Three bosons on a ring with a barrier

Three bosons (ħ = m = 1) move in the continuum on a ring of circumference 10, with −5 ≤ x ≤ 5, in the potential v(x) = 0.5χ[−0.25, 0.25], where χ is 1 on its interval and 0 elsewhere. They have the Gaussian repulsion w(r) = 2 exp(−4r²) along the chord r = (10/π)|sin(πΔx/10)|. E is the lowest level without flux. What does a flux Φ of half a quantum do?

Bounds, including those on one-particle levels, are rounded outwards (lower ones down, upper ones up). Gaps come from the printed numbers.

The lowest one-particle levels are:
Φ | orbital | free wavenumber | energy to first order in v | certified at least
0 | 1 | 0 | 0 + 0.025 | 0.017
0 | 2, 3 | ±(1/5)π | 0.197 + 0.025 ± 0.025 | 0.197, 0.244
0 | 4, 5 | ±(2/5)π | 0.790 + 0.025 ± 0.023 | 0.791, 0.838
½ | 1, 2 | ±(1/10)π | 0.049 + 0.025 ± 0.025 | 0.049, 0.089
Dropping w gives E ≥ 3 × 0.017 = 0.051.

A preliminary trial state gives E ≤ 0.34. Bazley's inequality w ≥ P[P(w + c)⁻¹P]⁻¹P − c holds for any projection P and shift c > 0. If P keeps the orbital products with energy under the cutoff 0.34 + 3c, all others stay at or above 0.34, and a finite matrix gives the bound. Projected singly, the pairs in the orbitals (1,1,1), even or odd under exchange, would trade means for harmonic means:
pair | number | ⟨w⟩ | 1/⟨1/(w + 0.05)⟩ − 0.05
(1,1) even | 3 | 0.191 | 0.013
First order is about 0.051 + 3 × 0.191 ≈ 0.624. The cutoff 0.49 keeps five states and gives 0.100. The best trial state's main configurations in the first eight orbitals have these uncertified weights.
orbitals | energy | in that matrix's lowest state | in the best trial state
(1,1,1) | 3 × 0.017 = 0.051 | 0.9922 | 0.7735
(1,2,2) | 0.017 + 2 × 0.197 = 0.411 | 0.0050 | 0.0864
(1,3,3) | 0.017 + 2 × 0.244 = 0.505 | left out | 0.0525
(1,1,3) | 2 × 0.017 + 0.244 = 0.278 | 0.0028 | 0.0411
(2,3,4) | 0.197 + 0.244 + 0.791 = 1.232 | left out | 0.0125
(1,4,4) | 0.017 + 2 × 0.791 = 1.599 | left out | 0.0082
(2,2,5) | 2 × 0.197 + 0.838 = 1.232 | left out | 0.0071
all others | – | under 0.0005 | 0.0187

Rayleigh–Ritz gives upper bounds, and gaps are relative to w's effect, 0.282.
c | cutoff | states | lower | upper | gap | time
0.05 | 0.49 | 5 | 0.10 | 0.49 | 138% | 20 ms
0.3 | 1.24 | 19 | 0.20 | 0.40 | 71% | 20 ms
1 | 3.34 | 61 | 0.294 | 0.347 | 19% | 30 ms
2 | 6.34 | 158 | 0.320 | 0.338 | 6.4% | 40 ms
5 | 15.34 | 573 | 0.33204 | 0.33298 | 0.33% | 0.15 s
10 | 30.34 | 1517 | 0.332694 | 0.332744 | 0.018% | 1.5 s
At the fixed cutoff 15.34, c = 0.25 gives 0.32371, c = 2.5 gives 0.33125, c = 5 gives 0.33204 and c = 5.5 gives only the omitted states' 15.34 − 3 × 5.5 = −1.16. Altogether 0.332694 ≤ E ≤ 0.332744.

The same method encloses the other state.
state | bound without w | main orbitals and weight | lower | upper | minus E
lowest level at Φ = ½ | 0.147 | (1,2,2), 46% | 0.462578 | 0.462623 | [0.129834, 0.129929]
The flux raises the ground state by between 0.129834 and 0.129929.

Other repulsions give:
w | ground state at Φ = 0 | at Φ = ½ | shift
0.2 exp(−4r²) | [0.10463, 0.10470] | [0.21741, 0.21750] | [0.11271, 0.11287]
0.5 exp(−4r²) | [0.16464, 0.16488] | [0.28993, 0.29022] | [0.12505, 0.12558]
exp(−4r²) | [0.23815, 0.23870] | [0.36854, 0.36914] | [0.12984, 0.13099]
3 exp(−4r²) | [0.38916, 0.39014] | [0.51710, 0.51805] | [0.12696, 0.12889]